Raising a lower bound with T1 and T2 operators, a few at a time: 5 electrons in 5 orbitals of NC···H···F with H 1.76 Å from C and 0.97 Å from F

The reacting complex NC···H···F, with H 1.76 Å from C and 0.97 Å from F, in a straight line. It lies along z. Bond lengths in Å: C–N 1.14. We keep 5 electrons in 5 localized ROHF/def2-SVP orbitals of the doublet, and freeze the other 18. Filled in the mean field: 1 = sp(C), 2 = πy(C–N). Half filled: 3 = πx(C–N). Empty: 4 = πy*(C–N), 5 = πx*(C–N).

Let a_p and b_p remove an up and a down electron from orbital p, and E_pq = a_p†a_q + b_p†b_q. Then H = Σ h_pq E_pq + ½ Σ (pq|rs) (E_pq E_rs − δ_qr E_ps) is defined by these rounded integrals, with h_pq = h_qp and (pq|rs) = (qp|rs) = (rs|pq). Any others are set to zero. That can drop small repulsion integrals. With that and the rounding, this H is only a model of the active space. Energies are in millihartree.
h11 = −2393, h22 = −2439, h33 = −2439, h44 = −2086, h55 = −2094, h24 = −77, h35 = −94
(11|11) = 642, (11|22) = 392, (11|33) = 382, (11|44) = 479, (11|55) = 490, (22|22) = 562, (22|33) = 522, (22|44) = 528, (22|55) = 486, (33|33) = 580, (33|44) = 494, (33|55) = 523, (44|44) = 554, (44|55) = 509, (55|55) = 555
(12|12) = 23, (13|13) = 19, (14|14) = 62, (15|15) = 66, (23|23) = 24, (24|24) = 147, (25|25) = 14, (34|34) = 14, (35|35) = 140, (45|45) = 22
(11|24) = 116, (11|35) = 112, (22|24) = −60, (22|35) = −50, (33|24) = −63, (33|35) = −72, (44|24) = 3, (55|24) = 11, (55|35) = 16
(12|14) = 36, (13|15) = 34, (23|25) = −4, (23|34) = −6, (23|45) = 18, (24|35) = 115, (25|34) = 14, (25|45) = 3

E₀ is the lowest energy of this finite-basis H for N↑ = 3 up and N↓ = 2 down electrons. Write u_p = a_p†a_p and d_p = b_p†b_p for the occupations. ⟨H⟩ is linear in the moments, the expectation values of normal-ordered products, which make up the reduced density matrices (RDMs). As H is real, we can take the state to be real, so that a product and its adjoint have the same moment. Minimizing ⟨H⟩ over all values of the moments that meet a chosen set of necessary conditions is a semidefinite program, and gives a lower bound (the variational 2-RDM method, or bootstrap).

The N-representability conditions that we impose are:
- Sum rules: ⟨(N↑ − 3)X⟩ = ⟨(N↓ − 2)X⟩ = 0, where X is 1, a_p†a_q or b_p†b_q.
- The square O†O has ⟨O†O⟩ ≥ 0 for every real combination O of the operators in a chosen basis, so that their moment matrix ⟨A†B⟩ is positive semidefinite. It has a block for each way of changing N↑ and N↓: a†a (with b†b and 1), a†b, b†a, aa, ba, bb, a†a†, a†b†, b†b†, a, b, a† and b†. Complete blocks give the P (pair), Q (hole pair) and G (particle–hole) conditions.

For a cubic operator O, the three-body terms cancel in the anticommutator {O†, O} = O†O + OO†, which we take as its square. So ⟨{O†, O}⟩ ≥ 0 is one more condition on the same moments (Erdahl). Cubic operators in the basis get blocks of their own, with entries ⟨{A†, B}⟩. The blocks are a†aa (with b†ba), b†bb (with a†ba), a†bb and b†aa, which if complete give the T2 condition, and aaa, baa, bba and bbb, which give T1.

This H is small enough to diagonalize, so we do that first. To make a trial state, we take the main kets of the exact lowest state, and optimize and round their amplitudes. This trial state, which we don't normalize, gives an upper bound. In its kets, pq creates the singlet pair a_p†b_q† + a_q†b_p†, pp creates a_p†b_p†, and a lone p creates a_p†.
ψ = 200|11 33 2⟩ − 26|11 55 2⟩ − 16|11 35 4⟩ + 15|11 35 2⟩ + 14|22 33 4⟩ − 14|33 44 2⟩ − 11|33 55 2⟩ − 6|11 33 4⟩ + 4|11 23 5⟩ + 4|11 45 3⟩ + 4|11 55 4⟩ − 3|11 44 2⟩ + 3|22 35 4⟩ − 2|33 55 4⟩ − 2|35 44 2⟩ + 2|44 55 2⟩
Its energy is U ≈ −7662.438, and its correlation energy, counted from its first ket, is 52. The orbitals hold 1.97, 0.99, 1.94, 0.03 and 0.06 electrons, each rounded separately. By the gap we mean U minus the lower bound, and by a gain or loss a rise or fall of the lower bound. We also use E₀ to judge our progress and decide when to stop.

We start with every linear and quadratic operator in the basis. The bound is then −7678.35.

At each step we look for single operators or small groups that would rule out the current minimizer, and shortlist them, mainly by cheap estimates that use ψ. We try each candidate by solving again, and keep the one that raises the bound most per operator. Those that we show or work through are picked afterwards: the winner, and a sample that favours large gains and violations. Choices are made before rounding, and ties or very near ties are broken arbitrarily. Gains, losses and computed bounds follow from the rounded gaps, so a very small gain or loss shows as zero. Moments, matrix entries, weights and other diagnostics are each rounded from unrounded values, so they can disagree in the last digits, or show as zero when small. Numbers are computed in floating point unless they are called proved. Proved bounds are rounded outwards, and the windows between them come from the printed numbers, as do percentages. By the minimizer we mean the optimal moments, taken near their analytic centre if they aren't unique.

The dual solution is a certificate: it writes ⟨H⟩ as the bound plus nonnegative terms, such as weighted squares. A term's slack is its value in ψ, so the slacks add up to the gap and show where the bound, or ψ, falls short. In a tight certificate, an operator's square can therefore have a large weight only if the operator nearly annihilates ψ. A certificate's split into squares isn't unique, so squares that we quote in different places can come from different splits. If a square averages to −v at the minimizer, forcing it up to zero should raise the bound by about kv²/2, where k is its stiffness. A new operator often gains more than that, since it allows other squares too. One extra solve gives the stiffness of every square: 1/k = gᵀ(∇²Φ)⁻¹g, where g is the gradient of that average with respect to the independent moments, and Φ = −μ Σ log det is the interior-point solver's barrier, summed over the blocks and scalar inequalities, at the central path's point with μ = gap/200.

Step 1. The gap is 15.91. We try 23 candidates, and show 11.
Slack in each block or other part of the certificate, leaving out any that rounds to zero: a†a 7.6, a†b 3.8, b†a 1.2, ba 1.1, bb 0.1, a†a† 0.4, a†b† 1.7.
Terms with most slack, taking at most one from each block: the square of a2†a4 + 0.9 a3†a5 + 0.67 b2†b4 + 0.97 + … with weight 245 has 3.8; the square of b2†a5 − 0.96 b3†a4 − 0.17 b5†a4 + 0.11 b4†a5 + … with weight 32 has 1.2; the square of a5†b5 − 0.16 a1†b1 + 0.15 a4†b4 + 0.15 a3†b3 + … with weight 192 has 1.2.
(a) The minimizer has ⟨u3d3⟩ = 0.52 (0.96 in ψ). For A = b3a5a3,
⟨{A†, A}⟩ = 1 − ⟨u3⟩ − ⟨u5⟩ − ⟨d3⟩ + ⟨u3u5⟩ + ⟨u3d3⟩ + ⟨u5d3⟩ = −0.018
So O = A has ⟨{O†, O}⟩ = −0.018, against 0.0032 in ψ.
Adding b3a5a3 would give the enlarged matrix the lowest eigenvalue −0.018, whose eigenvector's square has stiffness 4300, which suggests a gain of 0.70. It gains 0.58.
(b) The minimizer has ⟨d2⟩ = 0.55 (0.01 in ψ). For A = b2a4a2,
⟨{A†, A}⟩ = 1 − ⟨u2⟩ − ⟨u4⟩ − ⟨d2⟩ + ⟨u2u4⟩ + ⟨u2d2⟩ + ⟨u4d2⟩ = −0.018
So O = A has ⟨{O†, O}⟩ = −0.018, against 0.0054 in ψ.
Adding b2a4a2 would give eigenvalue −0.018 and stiffness 4200, so we expect 0.68. It gains 0.57.
Gains from other candidates: a2†b3a3 and a4†b3a5 → 0.48; a3†b2a2 and a5†b2a4 → 0.52; a5†b4a2 → 0.01; a4†b5b3 → 0.27; b2†a5a3 → 0.37; b3†a4a2 → 0.35; b4a3a2 → 0.00; b5b3a3 → 0.19; b2b1a4 → 0.34.
We keep b3a5a3, which takes three electrons from πx(C–N) and πx*(C–N).

Step 2. The gap is 15.33. We try 47 candidates, and show 8.
(a) The minimizer has ⟨u3d3⟩ = 0.55 (0.96 in ψ) and ⟨u1d1⟩ = 0.83 (0.99 in ψ). For A = b1a5a1, B = b3a5a3 and C = b2a5a4,
⟨{A†, A}⟩ = 1 − ⟨u1⟩ − ⟨u5⟩ − ⟨d1⟩ + ⟨u1u5⟩ + ⟨u1d1⟩ + ⟨u5d1⟩ = 0.003
⟨{A†, B}⟩ = ⟨a1†b1†b3a3⟩ = 0.0048, ⟨{B†, B}⟩ = 1 − ⟨u3⟩ − ⟨u5⟩ − ⟨d3⟩ + ⟨u3u5⟩ + ⟨u3d3⟩ + ⟨u5d3⟩ = 0
⟨{A†, C}⟩ = ⟨a1†b1†b2a4⟩ = −0.034, ⟨{B†, C}⟩ = ⟨a3†b3†b2a4⟩ = 0.009, ⟨{C†, C}⟩ = 1 − ⟨u4⟩ − ⟨u5⟩ − ⟨d2⟩ + ⟨u4u5⟩ + ⟨u4d2⟩ + ⟨u5d2⟩ = 0.42
So O = A − B + 0.1C has ⟨{O†, O}⟩ = −0.011, against 0.020 in ψ.
Adding b1a5a1 and b2a5a4 would give eigenvalue −0.0056 and stiffness 12000, so we expect 0.19. They gain 0.32, and separately they gain 0.19 and 0.01.
(b) The minimizer has ⟨u1d1⟩ = 0.83 (0.99 in ψ) and ⟨u2u3⟩ = 0.92 (0.96 in ψ). For A = b4a3a2, B = b1a5a1 and C = b4a5a4,
⟨{A†, A}⟩ = 1 − ⟨u2⟩ − ⟨u3⟩ − ⟨d4⟩ + ⟨u2u3⟩ + ⟨u2d4⟩ + ⟨u3d4⟩ = 0.001
⟨{A†, B}⟩ = 0, ⟨{B†, B}⟩ = 1 − ⟨u1⟩ − ⟨u5⟩ − ⟨d1⟩ + ⟨u1u5⟩ + ⟨u1d1⟩ + ⟨u5d1⟩ = 0.003
⟨{A†, C}⟩ = ⟨a2†a3†a5a4⟩ = −0.062, ⟨{B†, C}⟩ = ⟨a1†b1†b4a4⟩ = −0.069, ⟨{C†, C}⟩ = 1 − ⟨u4⟩ − ⟨u5⟩ − ⟨d4⟩ + ⟨u4u5⟩ + ⟨u4d4⟩ + ⟨u5d4⟩ = 0.93
So O = A + 0.9B + 0.1C has ⟨{O†, O}⟩ = −0.012, against 0.022 in ψ.
Adding b1a5a1, b4a3a2 and b4a5a4 would give eigenvalue −0.011 and stiffness 12000, so we expect 0.73. They gain 0.94, and separately they gain 0.19, 0.10 and 0.00.
Gains from other candidates: a4†b5b2, a4†b4b3 and a5†b5b3 → 0.49; a4†b5b2, a4†b5b4 and a5†b5b3 → 0.34; b2†a5a2, b2†a4a3 and b3†a5a3 → 0.28; b3a4a2, b2a5a2 and b2a4a3 → 0.77; b2b1a4 → 0.10; b3b1a4 and b2b1a5 → 0.37.
We keep b1a5a1, b4a3a2 and b4a5a4. To see why b4a3a2 and b4a5a4 go together, note that (b4a3a2)†|11 35 4⟩ = (b4a5a4)†|11 33 2⟩. These kets have amplitudes −16 and 200 in ψ, so they cancel in the adjoint of b4a3a2 + 0.08 b4a5a4. Its square averages to 0.0054 in ψ, against 0.011 for b4a3a2 alone. The new certificate has b4a5a4 in the square of b4a3a2 + 0.73 b1a5a1 − 0.43 b3a5a3 + 0.12 b4a5a4, with weight 79.

Step 3. The gap is 14.39. We try 45 candidates, and show 8.
(a) The minimizer has ⟨u2u3⟩ = 0.92 (0.96 in ψ) and ⟨d4⟩ = 0.025 (0.006 in ψ). For A = b4a3a2, B = b4a5a2 and C = b4a5a4,
⟨{A†, A}⟩ = 1 − ⟨u2⟩ − ⟨u3⟩ − ⟨d4⟩ + ⟨u2u3⟩ + ⟨u2d4⟩ + ⟨u3d4⟩ = 0.0061
⟨{A†, B}⟩ = −⟨a3†a5⟩ + ⟨u2a3†a5⟩ + ⟨d4a3†a5⟩ = −0.0103, ⟨{B†, B}⟩ = 1 − ⟨u2⟩ − ⟨u5⟩ − ⟨d4⟩ + ⟨u2u5⟩ + ⟨u2d4⟩ + ⟨u5d4⟩ = 0.026
⟨{A†, C}⟩ = ⟨a2†a3†a5a4⟩ = −0.057, ⟨{B†, C}⟩ = −⟨a2†a4⟩ + ⟨u5a2†a4⟩ + ⟨d4a2†a4⟩ = −0.004, ⟨{C†, C}⟩ = 1 − ⟨u4⟩ − ⟨u5⟩ − ⟨d4⟩ + ⟨u4u5⟩ + ⟨u4d4⟩ + ⟨u5d4⟩ = 0.92
So O = A + 0.4B + 0.06C has ⟨{O†, O}⟩ = −0.0017, against 0.0092 in ψ.
Adding b4a5a2 would give eigenvalue −0.0039 and stiffness 24000, so we expect 0.18. It gains 0.36.
(b) The minimizer has ⟨u1d1⟩ = 0.81 (0.99 in ψ) and ⟨u2u3⟩ = 0.92 (0.96 in ψ). For A = b4a3a2, B = b1a5a1, C = b4a4a3 and D = b4a5a4,
⟨{A†, A}⟩ = 1 − ⟨u2⟩ − ⟨u3⟩ − ⟨d4⟩ + ⟨u2u3⟩ + ⟨u2d4⟩ + ⟨u3d4⟩ = 0.0061
⟨{A†, B}⟩ = 0, ⟨{B†, B}⟩ = 1 − ⟨u1⟩ − ⟨u5⟩ − ⟨d1⟩ + ⟨u1u5⟩ + ⟨u1d1⟩ + ⟨u5d1⟩ = 0.012
⟨{A†, C}⟩ = ⟨a2†a4⟩ − ⟨u3a2†a4⟩ − ⟨d4a2†a4⟩ = 0.0105, ⟨{B†, C}⟩ = 0, ⟨{C†, C}⟩ = 1 − ⟨u3⟩ − ⟨u4⟩ − ⟨d4⟩ + ⟨u3u4⟩ + ⟨u3d4⟩ + ⟨u4d4⟩ = 0.048
⟨{A†, D}⟩ = ⟨a2†a3†a5a4⟩ = −0.057, ⟨{B†, D}⟩ = ⟨a1†b1†b4a4⟩ = −0.067, ⟨{C†, D}⟩ = ⟨a3†a5⟩ − ⟨u4a3†a5⟩ − ⟨d4a3†a5⟩ = 0.043, ⟨{D†, D}⟩ = 1 − ⟨u4⟩ − ⟨u5⟩ − ⟨d4⟩ + ⟨u4u5⟩ + ⟨u4d4⟩ + ⟨u5d4⟩ = 0.92
So O = A + 0.5B − 0.3C + 0.1D has ⟨{O†, O}⟩ = −0.0044, against 0.011 in ψ.
Adding b4a4a3 would give eigenvalue −0.0034 and stiffness 35000, so we expect 0.20. It gains 0.39.
Gains from other candidates: b4†b1a4 → 0.01; a4†b5b2, a4†b4b3 and a5†b5b3 → 0.51; a4†b5b3 → 0.16; b2†a4a2, b3†a5a2 and b3†a4a3 → 0.32; b2b1a4 → 0.17; b3b1a4 and b2b1a5 → 0.34.
We keep b4a4a3, which takes three electrons from πx(C–N) and πy*(C–N). The new certificate has b4a4a3 in the square of b4a3a2 + 0.61 b1a5a1 − 0.28 b3a5a3 − 0.23 b4a4a3 + …, with weight 116, and its cross terms with b4a4a3 supply −54 of the coefficient −154 of ⟨a2†a4⟩ in ⟨H⟩.

Step 4. The gap is 14.00. We try 46 candidates, and show 7.
Gains from some candidates: a4†b5a3 → 0.00; a4†b5b2, a4†b4b3 and a5†b5b3 → 0.51; b2†a4a2, b3†a5a2 and b3†a4a3 → 0.34; b1a3a1 → 0.17; b3a4a2, b2a5a2 and b2a4a3 → 0.71; b2a5a2, b2a4a3 and b2a5a4 → 0.70; b2b1a4 → 0.21.
A larger group can help where its members can't. So when progress is slow, we may also add many of a block's operators at once, and repeatedly drop those that the certificate needs least. Of the groups along the way that are small enough for one step (never over 14) and keep over 15% of the gain that the pruning starts with, we take the one that gains most per operator. Blocks that are hardly violated or lack fewer than four operators are left out. A dash means that the operators added gain too little to be worth pruning, or that pruning left no such group. In blocks a†aa and b†bb the pruning starts from only 64 of the missing operators.
block | lowest eigenvalue if complete | missing operators | gain from all | group left by pruning | its gain | per operator
a†aa | −0.018 | 175 | 8.25 | u4a5, b3†b5a5, b5†b1a1, b5†b3a3, d5a5 | 0.31 | 0.062
b†bb | −0.027 | 175 | 10.66 | a2†b1a1, u2b2, a2†b3a3, a2†b5a5, a3†b3a2, u3b2, a4†b1a1, a4†b3a3, a4†b5a3, u4b2, a4†b3a5, a4†b5a5, a5†b3a4, u5b2 | 2.15 | 0.15
a†bb | −0.015 | 50 | 2.08 | a4†b5b2, a4†b4b3, a5†b5b3 | 0.51 | 0.17
b†aa | −0.016 | 50 | 3.28 | b1†a2a1, b1†a4a1, b2†a4a2, b2†a5a3, b3†a5a2, b3†a4a3, b3†a5a4, b4†a4a2, b4†a5a3, b5†a3a2, b5†a5a2, b5†a4a3, b5†a5a4 | 2.18 | 0.17
baa | −0.022 | 45 | 5.12 | b1a2a1, b1a4a1, b3a3a2, b5a3a2, b2a4a2, b4a4a2, b3a5a2, b3a4a3, b2a5a3, b3a5a4, b5a5a4 | 2.77 | 0.25
bba | −0.019 | 50 | 4.39 | b5b3a1, b5b1a3, b2b1a4, b3b1a5, b5b1a5 | 0.88 | 0.18
We keep b1a2a1, b1a4a1, b3a3a2, b5a3a2, b2a4a2, b4a4a2, b3a5a2, b3a4a3, b2a5a3, b3a5a4 and b5a5a4.

Step 5. The gap is 11.23. We try 20 candidates, and show 6.
Slack by part: a†a 4.7, a†b 1.9, ba 0.7, bb 0.2, a†a† 0.1, a†b† 0.8, baa 2.8.
Terms with most slack: the square of a2†a4 + 0.87 a3†a5 − 0.64 u3 + 1.05 + … with weight 258 has 2.6; the square of b4a3a2 + 0.62 b1a5a1 − 0.28 b4a4a3 − 0.17 b3a5a3 + … with weight 114 has 1.3; the square of a5†b5 + 0.28 a3†b3 − 0.18 a2†b4 + 0.18 a4†b4 + … with weight 176 has 0.9.
Gains from some candidates: b2a4a3 → 0.01; b5a4a3 → 0.43; b4a5a3 → 0.12; b5a5a3 → 0.19; b2a5a4 → 0.28; b5b3a3 → 0.03.
We again add many operators at once and prune them. In blocks a†aa and b†bb the pruning starts from only 64 of the missing operators.
block | lowest eigenvalue if complete | missing operators | gain from all | group left by pruning | its gain | per operator
a†aa | −0.012 | 175 | 6.33 | u1a5, a2†a4a3, u3a5, u4a5, d1a5, d2a5, d3a3, d3a5, b4†b2a3, b4†b5a4, d4a5, b5†b3a3, d5a5 | 0.48 | 0.037
b†bb | −0.013 | 175 | 7.91 | u2b5, a3†b2a2, a3†b5a5, a4†b5a2, a4†b4a3, a5†b4a2, a5†b5a3, a5†b2a4, d1b5, d2b5, d3b5, b4†b3b2, b4†b5b2 | 0.53 | 0.041
a†bb | −0.010 | 50 | 1.14 | a1†b2b1, a3†b3b2, a4†b5b3, a5†b3b2, a5†b5b2, a5†b4b3, a5†b5b4 | 0.39 | 0.056
b†aa | −0.0071 | 50 | 1.98 | b1†a2a1, b1†a4a1, b2†a4a2, b2†a5a3, b3†a5a2, b3†a4a3, b4†a4a2, b4†a5a3, b5†a3a2, b5†a5a2, b5†a4a3, b5†a5a4 | 1.20 | 0.10
baa | −0.0076 | 34 | 2.35 | b1a3a1, b5a4a3, b5a5a3, b2a5a4 | 0.86 | 0.22
bba | −0.011 | 50 | 2.25 | b5b3a1, b5b1a3, b3b1a5, b5b1a5 | 0.50 | 0.13
We keep b5a4a3, which takes three electrons from πx(C–N), πy*(C–N) and πx*(C–N).

Step 6. The gap is 10.80. We try 38 candidates, and show 11.
(a) The minimizer has ⟨u5d3⟩ = 0.024 (0.012 in ψ) and ⟨a1†b3†b1a5⟩ = −0.020 (0.000 in ψ; coefficient 68 in ⟨H⟩). For A = a5†b5b3, B = a1†b5b1 and C = a2†b5b2,
⟨{A†, A}⟩ = ⟨u5⟩ − ⟨u5d3⟩ − ⟨u5d5⟩ + ⟨d3d5⟩ = 0.0025
⟨{A†, B}⟩ = −⟨a1†b3†b1a5⟩ = 0.020, ⟨{B†, B}⟩ = ⟨u1⟩ − ⟨u1d1⟩ − ⟨u1d5⟩ + ⟨d1d5⟩ = 0.11
⟨{A†, C}⟩ = −⟨a2†b3†b2a5⟩ = −0.043, ⟨{B†, C}⟩ = −⟨a1†b2†b1a2⟩ = 0.00, ⟨{C†, C}⟩ = ⟨u2⟩ − ⟨u2d2⟩ − ⟨u2d5⟩ + ⟨d2d5⟩ = 0.44
So O = A − 0.2B + 0.1C has ⟨{O†, O}⟩ = −0.0053, against 0.0065 in ψ.
Adding a1†b5b1, a2†b5b2 and a5†b5b3 would give eigenvalue −0.0052 and stiffness 3800, so we expect 0.05. They gain 0.04, though none of them helps alone.
(b) The minimizer has ⟨u3d3⟩ = 0.53 (0.96 in ψ). For A = b5b3a3,
⟨{A†, A}⟩ = 1 − ⟨u3⟩ − ⟨d3⟩ − ⟨d5⟩ + ⟨u3d3⟩ + ⟨u3d5⟩ + ⟨d3d5⟩ = −0.0034
So O = A has ⟨{O†, O}⟩ = −0.0034, against 0.0032 in ψ.
Adding b5b3a3 would give eigenvalue −0.0034 and stiffness 4800, so we expect 0.03. It gains 0.02.
(c) The minimizer has ⟨u3d3⟩ = 0.53 (0.96 in ψ). For A = b3a5a3, B = b1a5a1, C = b2a5a4 and D = b4a5a4,
⟨{A†, A}⟩ = 1 − ⟨u3⟩ − ⟨u5⟩ − ⟨d3⟩ + ⟨u3u5⟩ + ⟨u3d3⟩ + ⟨u5d3⟩ = 0.0005
⟨{A†, B}⟩ = ⟨a1†b1†b3a3⟩ = 0.0017, ⟨{B†, B}⟩ = 1 − ⟨u1⟩ − ⟨u5⟩ − ⟨d1⟩ + ⟨u1u5⟩ + ⟨u1d1⟩ + ⟨u5d1⟩ = 0.0147
⟨{A†, C}⟩ = ⟨a3†b3†b2a4⟩ = 0.016, ⟨{B†, C}⟩ = ⟨a1†b1†b2a4⟩ = −0.047, ⟨{C†, C}⟩ = 1 − ⟨u4⟩ − ⟨u5⟩ − ⟨d2⟩ + ⟨u4u5⟩ + ⟨u4d2⟩ + ⟨u5d2⟩ = 0.43
⟨{A†, D}⟩ = ⟨a3†b3†b4a4⟩ = 0.004, ⟨{B†, D}⟩ = ⟨a1†b1†b4a4⟩ = −0.071, ⟨{C†, D}⟩ = −⟨b2†b4⟩ + ⟨u4b2†b4⟩ + ⟨u5b2†b4⟩ = −0.02, ⟨{D†, D}⟩ = 1 − ⟨u4⟩ − ⟨u5⟩ − ⟨d4⟩ + ⟨u4u5⟩ + ⟨u4d4⟩ + ⟨u5d4⟩ = 0.93
So O = A − 0.6B − 0.1C − 0.05D has ⟨{O†, O}⟩ = −0.0033, against 0.0080 in ψ.
Adding b2a5a4 would give eigenvalue −0.0031 and stiffness 16000, so we expect 0.08. It gains 0.23.
Gains from other candidates: b3a3a1, b5a3a1 and b3a5a1 → 0.08; b5a3a1 and b3a5a1 → 0.05; b2a5a2 → 0.00; b5a5a2 → 0.16; b4a5a3 → 0.13; b5a5a3 → 0.03; b3b2a1, b5b2a1 and b5b4a1 → 0.07; b4b2a1 and b4b1a4 → 0.07.
We keep b2a5a4, which takes three electrons from πy(C–N), πy*(C–N) and πx*(C–N).

Step 7. The gap is 10.57. We try 36 candidates, and show 5.
Gains from some candidates: a3†a4a2 and b5†b2a4 → 0.03; b5a3a1 and b3a5a1 → 0.11; b4a5a3 → 0.15; b5a5a2 → 0.15; b5b3a1 and b5b1a5 → 0.10.
We again add many operators at once and prune them. In blocks a†aa and b†bb the pruning starts from only 64 of the missing operators.
block | lowest eigenvalue if complete | missing operators | gain from all | group left by pruning | its gain | per operator
a†aa | −0.011 | 175 | 5.77 | u1a2, u3a2, a4†a5a3, a5†a4a3, b2†b5a3, b2†b4a4, b3†b5a4, b3†b4a5, d5a2, b5†b4a3, b5†b4a5 | 0.26 | 0.024
b†bb | −0.014 | 175 | 7.26 | u2b5, a3†b2a2, a3†b5a5, a4†b5a2, a4†b4a3, a5†b4a2, a5†b5a3, a5†b2a4, u5b5, d1b5, d2b5, d3b5, b4†b3b2, b4†b5b2 | 0.61 | 0.044
a†bb | −0.010 | 50 | 0.87 | a1†b2b1, a3†b3b2, a5†b3b2, a5†b5b2, a5†b5b4 | 0.24 | 0.048
b†aa | −0.0074 | 50 | 1.69 | b1†a3a1, b1†a5a1, b2†a3a2, b2†a5a2, b2†a4a3, b3†a4a2, b3†a5a3, b4†a5a2, b4†a4a3, b4†a5a4, b5†a4a2, b5†a5a3 | 1.01 | 0.084
baa | −0.0053 | 32 | 1.69 | b4a2a1, b1a3a1, b5a3a1, b2a4a1, b3a5a1, b2a5a2, b5a5a2, b2a4a3, b4a5a3, b5a5a3 | 1.22 | 0.12
bba | −0.0095 | 50 | 1.87 | b5b3a1, b5b1a3, b3b1a5, b5b1a5 | 0.40 | 0.10
We keep b4a5a3, which takes three electrons from πx(C–N), πy*(C–N) and πx*(C–N).

Step 8. The gap is 10.42. We try 17 candidates.
As a check, we then solve for each operator not yet in block baa, with these gains: b2a2a1 → 0.00; b3a2a1 → 0.00; b4a2a1 → 0.00; b5a2a1 → 0.00; b1a3a1 → 0.10; b2a3a1 → 0.00; b3a3a1 → 0.00; b4a3a1 → 0.00; b5a3a1 → 0.00; b2a4a1 → 0.00; b3a4a1 → 0.00; b4a4a1 → 0.00; b5a4a1 → 0.00; b2a5a1 → 0.00; b3a5a1 → 0.00; b4a5a1 → 0.00; b5a5a1 → 0.00; b1a3a2 → 0.00; b2a3a2 → 0.01; b1a4a2 → 0.00; b3a4a2 → 0.10; b5a4a2 → 0.04; b1a5a2 → 0.00; b2a5a2 → 0.01; b4a5a2 → 0.03; b5a5a2 → 0.35; b1a4a3 → 0.00; b2a4a3 → 0.03; b1a5a3 → 0.00; b5a5a3 → 0.06; b1a5a4 → 0.00.
The best of these is also the best of our candidates. We keep b5a5a2, which takes three electrons from πy(C–N) and πx*(C–N). The new certificate has b5a5a2 in the square of b4a4a2 + 0.83 b5a5a2 + 0.78 b5a4a3 − 0.41 b3a5a2 + …, with weight 59, and its cross terms with b5a5a2 supply −40 of the coefficient −100 of ⟨u2b3†b5⟩ in ⟨H⟩.

At step 1 we also tried adding many operators at once and pruning them, but got no better small group. With 20 operators added, the bound is −7672.51 and the gap is 10.07. We stop here, after trying two more steps and undoing them, because they gain little per operator. The first one's best candidate, b4b2a1, b5b3a1, b4b1a2, b5b1a3, b2b1a4, b4b1a4, b3b1a5 and b5b1a5, found by adding many operators at once and pruning them, would gain 1.02, which is only 0.13 per operator.

Gains from completing one block: a†aa → 5.32; b†bb → 6.84; a†bb → 0.97; b†aa → 1.57; aaa → 0.00; baa → 1.19; bba → 2.05; bbb → 0.00.
Completing every cubic block would leave a gap of 1.355.

A cheaper search takes the candidate with the highest score per operator at each step, without trying the others. Let −v be the lowest eigenvalue that the candidate's block would have at the minimizer, and s the average in ψ of that eigenvector's square. From the same start, each score picks up to 16 operators, and stops sooner if it finds no candidate that fits. These are its picks, and the gap after each:
By the violation v: b3a5a3 → 15.33; b2b1a4 → 15.23; b3b1a5 → 14.91; b3b1a4 and b2b1a5 → 14.70; b2a4a2 → 14.58; b5b1a3 → 14.50; b3b2a1 and b5b4a1 → 14.33; b5b3a1 and b5b1a5 → 13.85; b5b1a2 → 13.70; b5b3a3 → 13.68; b1a5a1, b4a3a2 and b4a5a4 → 12.98.
By the relative violation v/(v + s): b3†a4a2 → 15.56; b2b1a4 → 15.43; b5b3a3 → 15.35; b3a5a3 → 15.19; b3b1a5 → 14.87; b5b1a3 → 14.66; b4b1a2 → 14.60; b5b3a1 → 14.54; b5b1a5 → 14.13; b2b1a2 → 14.08; b2a2a1 and b1a4a2 → 14.08; b4a4a1 → 14.00; b5a5a1 → 13.87; b3a3a1 → 13.27; b5†a4a2 → 13.23.
By their product v²/(v + s): b3a5a3 → 15.33; b2b1a4 → 15.23; b3b1a5 → 14.91; b3b1a4 and b2b1a5 → 14.70; b2a4a2 → 14.58; b5b1a3 → 14.50; b3b2a1 and b5b4a1 → 14.33; b5b3a1 and b5b1a5 → 13.85; b4b2a1 and b4b1a4 → 13.63; b4b1a2 → 13.42; b5b1a2 and b4b1a3 → 13.16.
The search above, which also added many operators at once and pruned them, left 11.23 after 16 operators.

The sum-of-squares certificate for the conditions that we chose, rounded to rational numbers and verified in exact arithmetic, proves E₀ ≥ −7672.51. These are some of its main squares:
weight | operator | slack
258 | a2†a4 + 0.85 a3†a5 + 0.64 b2†b4 + 1.03 + … | 2.7
157 | b4a4a2 + 0.37 b5a4a3 + 0.31 b5a5a2 − 0.25 b2a4a2 + … | 0.2
131 | b4a3a2 + 0.61 b1a5a1 − 0.23 b3a5a3 − 0.21 b4a4a3 + … | 1.1
123 | b5a3a2 − 0.54 b1a4a1 + 0.38 b2a4a2 + 0.38 b3a5a2 + … | 0.4
65 | b2a4a2 + 0.81 b4a5a3 − 0.54 b2a5a3 + 0.46 b5a5a2 + … | 0.2
55 | b3a5a2 + 0.96 b3a4a3 + 0.55 b2a5a3 − 0.51 b5a4a3 + … | 0.5
Since b4a5a3 takes an electron from the nearly empty πy*(C–N), and its adjoint puts an electron into the nearly full πx(C–N), both nearly annihilate ψ, and its square averages to only 0.0004 there.
Since b3a5a2 takes an electron from the nearly empty πx*(C–N), and its adjoint puts an electron into the nearly full πx(C–N), both nearly annihilate ψ, and its square averages to only 0.015 there.

With the trial state, we have proved −7672.51 ≤ E₀ ≤ −7662.43, a window of 10.08, or 19% of ψ's correlation energy. Our earlier diagonalization gave E₀ ≈ −7662.72, so the lower bound is off by 9.79 and the upper by 0.29.